Free energy of the repulsive lattice gas on the checkerboard lattice

The infinite checkerboard lattice has sites A and B in each cell (x,y). The bonds are A–A(1,0), A–B, A–B(1,0), A–B(0,−1), A–B(1,−1), B–B(0,1) and their translates, where a bare letter means cell 0. Each site holds n = 0 or 1 particles. The Boltzmann weight has a factor (1/3)^(nᵢnⱼ) for each bond and (1/2)^nᵢ for each site. Z sums these weights on a box of N sites with free boundaries. Bound p = lim (ln Z)/N, which is −βf per site.

Bounds are rounded outwards (lower ones down, upper ones up). Gaps and percentages come from the printed numbers.

Give the states 0, 1 independent probabilities (11/13, 2/13) on every site. By Gibbs–Bogoliubov, p is at least any state's entropy plus its mean log weight, here 0.4293 + (12/169) ln(1/3) + (2/13) ln(1/2), so p ≥ 0.2446.

Order the sites by y, then x, then letter, and write the weight as a product of one factor W per site, which depends on that site and on a few earlier ones, its shield. Summing over the last site turns its W into a number R(shield), and so on backwards, so each site multiplies Z by between min R and max R. Moving a positive factor from some sites in one W to their translates in another leaves p unchanged, and can make R more even. Each site is numbered 0, and its shield 1, 2, … is the first k of its list.
A: A(−1,0), B(1,−1), B(0,−1), B(2,−1), B(−1,0), B(3,−1), B(−2,0), B(4,−1), B(−3,0), B(5,−1)
B: A, A(−1,0), B(0,−1), B(−1,0), B(−2,0), B(1,−1), B(2,−1), B(−3,0), B(3,−1), B(−4,0)

With nothing moved, only the sites that interact with site 0 matter.
A: W = (1/3)^(n₀n₁ + n₀n₂ + n₀n₃) · (1/2)^n₀, so R(000) = 1 + 1/2 = 3/2, R(001) = R(010) = R(100) = 1 + 1/6 = 7/6, R(011) = R(101) = R(110) = 1 + 1/18 = 19/18, R(111) = 1 + 1/54 = 55/54.
B: W = (1/3)^(n₀n₁ + n₀n₂ + n₀n₃) · (1/2)^n₀, so R(000) = 1 + 1/2 = 3/2, R(001) = R(010) = R(100) = 1 + 1/6 = 7/6, R(011) = R(101) = R(110) = 1 + 1/18 = 19/18, R(111) = 1 + 1/54 = 55/54.
Hence 55/54 × 55/54 ≤ e^(2p) ≤ 3/2 × 3/2, and 0.018 ≤ p ≤ 0.406.

At k = 3, move factors from 1 of A to 0 of A; 2 of A to 0 of B; 3 of A to 0 of B; 1 of B to 0 of A; 2 of B to 0 of A and 3 of B to 0 of B.
A: W = (1/3)^(n₀n₁ + n₀n₂ + n₀n₃) · (1/2)^n₀ · (19/21)^(3n₀ − n₁ − n₂ − n₃), so R(000) = 1 + 0.370 = 1.370, R(001) = R(010) = R(100) = 1.1053 + 0.1364 ≈ 1.242, R(011) = R(101) = R(110) = 1.222 + 0.050 = 1.272, R(111) = 1.350 + 0.019 = 1.369.
B: W = (1/3)^(n₀n₁ + n₀n₂ + n₀n₃) · (1/2)^n₀ · (19/21)^(3n₀ − n₁ − n₂ − n₃), so R(000) = 1 + 0.370 = 1.370, R(001) = R(010) = R(100) = 1.1053 + 0.1364 ≈ 1.242, R(011) = R(101) = R(110) = 1.222 + 0.050 = 1.272, R(111) = 1.350 + 0.019 = 1.369.
Hence, rounding outwards, 1.241 × 1.241 ≤ e^(2p) ≤ 1.371 × 1.371, and 0.215 ≤ p ≤ 0.316.

Next, arbitrary moved factors are optimized for each side separately, the lower one by a local search. The upper bound is then the Markov entropy decomposition, which replaces the entropy per site by that of a site given its shield. Gaps are relative to Δ = p + 0.4774, the gain over uniformly random states, which is 0.747 at the midpoint of the best bounds.
k | shield states | p ≥ | p ≤ | gap/Δ | time
3 | 16 | 0.2672 | 0.2748 | 1.0% | 0.2 s
4 | 32 | 0.2685 | 0.2705 | 0.27% | 0.2 s
5 | 64 | 0.2685 | 0.2703 | 0.24% | 0.3 s
6 | 128 | 0.26974 | 0.27002 | 0.037% | 0.3 s
7 | 256 | 0.26978 | 0.26991 | 0.017% | 0.5 s
8 | 512 | 0.269799 | 0.269838 | 0.0052% | 1 s
9 | 1,024 | 0.269817 | 0.269833 | 0.0021% | 4 s
10 | 2,048 | 0.2698250 | 0.2698304 | 0.00072% | 13 s

Adding B(3,−1) for A and B(1,−1) for B at k = 6 divides the gap by 6.4, while adding B(−1,0) for A and B(−2,0) for B at k = 5 removes 10% of it. The Bethe approximation, 0.2732, lies 0.45% of Δ above the best upper bound. At k = 8, the upper bound is 0.406 with nothing moved, 0.3148 with one-site factors, 0.270114 with pairs, 0.269844 with triples and 0.269838 with four-site factors, as with all factors.

The local distribution that attains the k = 10 upper bound has, uncertified, ⟨nᵢnⱼ⟩ = 0.015 and ⟨nᵢ⟩ = 0.172, against 0.024 and 0.154 in the product state. With the weight (1/2)^(nᵢ) changed to w^(nᵢ), w = 100/201 gives p ≤ 0.2689744 and w = 201/400 gives p ≤ 0.2706883. As p is convex in ln w, with slope ⟨nᵢ⟩, chords to p ≥ 0.2698250 prove 0.1705 ≤ ⟨nᵢ⟩ ≤ 0.1731, averaged over sites.